Nucleation of superconductivity in a film in a uniform magnetic field

The linearized Ginzburg–Landau operator H = −∂²/∂x² + (−i∂/∂y − A(x))² acts in the continuum strip, with ∂ψ/∂x = 0 at x = 0 and ∂ψ/∂x = 0 at x = 4. The field B = A′ is 1 for 0 < x < 4, and A(0) = 0. Enclose E, the bottom of the spectrum.

Bounds are rounded outwards (lower ones down, upper ones up), and the least values of G and the parabolas' minima are rounded down. Gaps come from the printed numbers.

Here A = x. For ψ = e^(iky)f(x), the potential for f is (A − k)², with lowest level E(k).

From above, take f = 15 − 2x − x² on 0 < x < 3, and 0 elsewhere.
x | ∫f² | ∫f′² | ∫Af² | ∫A²f²
0 to 3 | 1503/5 | 84 | 2619/10 | 12069/35
The best k is ⟨A⟩ ≈ 0.87126, with energy 0.2794 + 1.1471 − 0.7591, so E ≤ 0.668.

At k = 0.8, for any continuous F, expanding ∫(f′ + Ff)² ≥ 0 bounds E(k) by the least of G = F′ − F² + (A − 0.8)².
x | F | G | least
0 to 0.25 | 0.2x | 0.84 − 1.6x + 0.96x² | 0.500
0.25 to 0.5 | −0.06 + 0.44x | 1.0764 − 1.5472x + 0.8064x² | 0.504
0.5 to 0.75 | −0.14 + 0.6x | 1.2204 − 1.432x + 0.64x² | 0.506
0.75 to 1 | −0.23 + 0.72x | 1.3071 − 1.2688x + 0.4816x² | 0.519
1 to 1.25 | −0.27 + 0.76x | 1.3271 − 1.1896x + 0.4224x² | 0.500
1.25 to 1.5 | −0.32 + 0.8x | 1.3376 − 1.088x + 0.36x² | 0.515
1.5 to 1.75 | −0.32 + 0.8x | 1.3376 − 1.088x + 0.36x² | 0.515
1.75 to 2 | −0.25 + 0.76x | 1.3375 − 1.22x + 0.4224x² | 0.496
2 to 2.25 | −0.09 + 0.68x | 1.3119 − 1.4776x + 0.5376x² | 0.507
2.25 to 2.5 | 0.36 + 0.48x | 0.9904 − 1.9456x + 0.7696x² | 0.508
2.5 to 2.75 | 1.46 + 0.04x | −1.4516 − 1.7168x + 0.9984x² | 0.496
2.75 to 3 | 3.88 − 0.84x | −15.2544 + 4.9184x + 0.2944x² | 0.497
3 to 3.25 | 8.8 − 2.48x | −79.28 + 42.048x − 5.1504x² | 0.510
3.25 to 3.5 | 16.86 − 4.96x | −288.5796 + 165.6512x − 23.6016x² | 0.494
3.5 to 3.75 | 17.14 − 5.04x | −298.1796 + 171.1712x − 24.4016x² | 0.564
3.75 to 4 | 10.09 − 3.16x | −104.3281 + 62.1688x − 8.9856x² | 0.577
The boundary terms have the right sign, as F(0) = 0 ≥ 0 and F(4) = −2.55 ≤ 0, so E(0.8) ≥ 0.494, against an uncertified estimate of 0.591.

A ranges from 0 to 4, and beyond those k the potential only rises. In between, E(k) − k² is a minimum of functions linear in k, so it's concave and lies above its chords. Fine step potentials bound E(k) at each node:
k | E(k) ≥ | parabola below E back to the last node (rounded) | its minimum
0 | 0.999 | – | –
0.7 | 0.592 | k² − 1.2814k + 0.9990 | 0.588 at 0.64
0.81 | 0.591 | k² − 1.5191k + 1.1654 | 0.588 at 0.76
1 | 0.618 | k² − 1.6679k + 1.2859 | 0.590 at 0.83
1.4 | 0.758 | k² − 2.0500k + 1.6680 | 0.617 at 1.03
2 | 0.908 | k² − 3.1500k + 3.2080 | 0.727 at 1.58
2.6 | 0.758 | k² − 4.8500k + 6.6080 | 0.727 at 2.43
3 | 0.618 | k² − 5.9500k + 9.4680 | 0.617 at 2.98
3.19 | 0.591 | k² − 6.3321k + 10.6143 | 0.590 at 3.17
3.3 | 0.592 | k² − 6.4809k + 11.0890 | 0.588 at 3.24
4 | 0.999 | k² − 6.7186k + 11.8733 | 0.588 at 3.36
The weakest stretch, 0.7 to 0.81, gives E ≥ 0.588.

Finite elements at k = 0.768 give E ≤ 0.590079. Adding nodes where the bound is weakest, with each E(k) bounded to five places:
nodes | weakest k | lower | gap/max abs(B) | seconds
2 | 2.00 | −3.1 | 3.7 | 0.07
4 | 2.98 | −0.05 | 0.64 | 0.1
7 | 0.69 | 0.522 | 0.068 | 0.2
11 | 0.76 | 0.5888 | 0.0013 | 0.3
16 | 3.22 | 0.58981 | 2.7e-4 | 0.4
17 | 0.77 | 0.589979 | 1.0e-4 | 0.5
With 17 nodes, the parabolas stay above the unrounded upper bound outside [0.7, 0.78] and [3.22, 3.3], so any minimizing k lies there.

At k = 0.768, ⟨x⟩ ≈ 0.77, ⟨(A − k)²⟩ ≈ 0.295 and E″ ≈ 1.2 (uncertified). The commutator bound H ≥ B ≥ 1 is false here, as it omits a boundary term.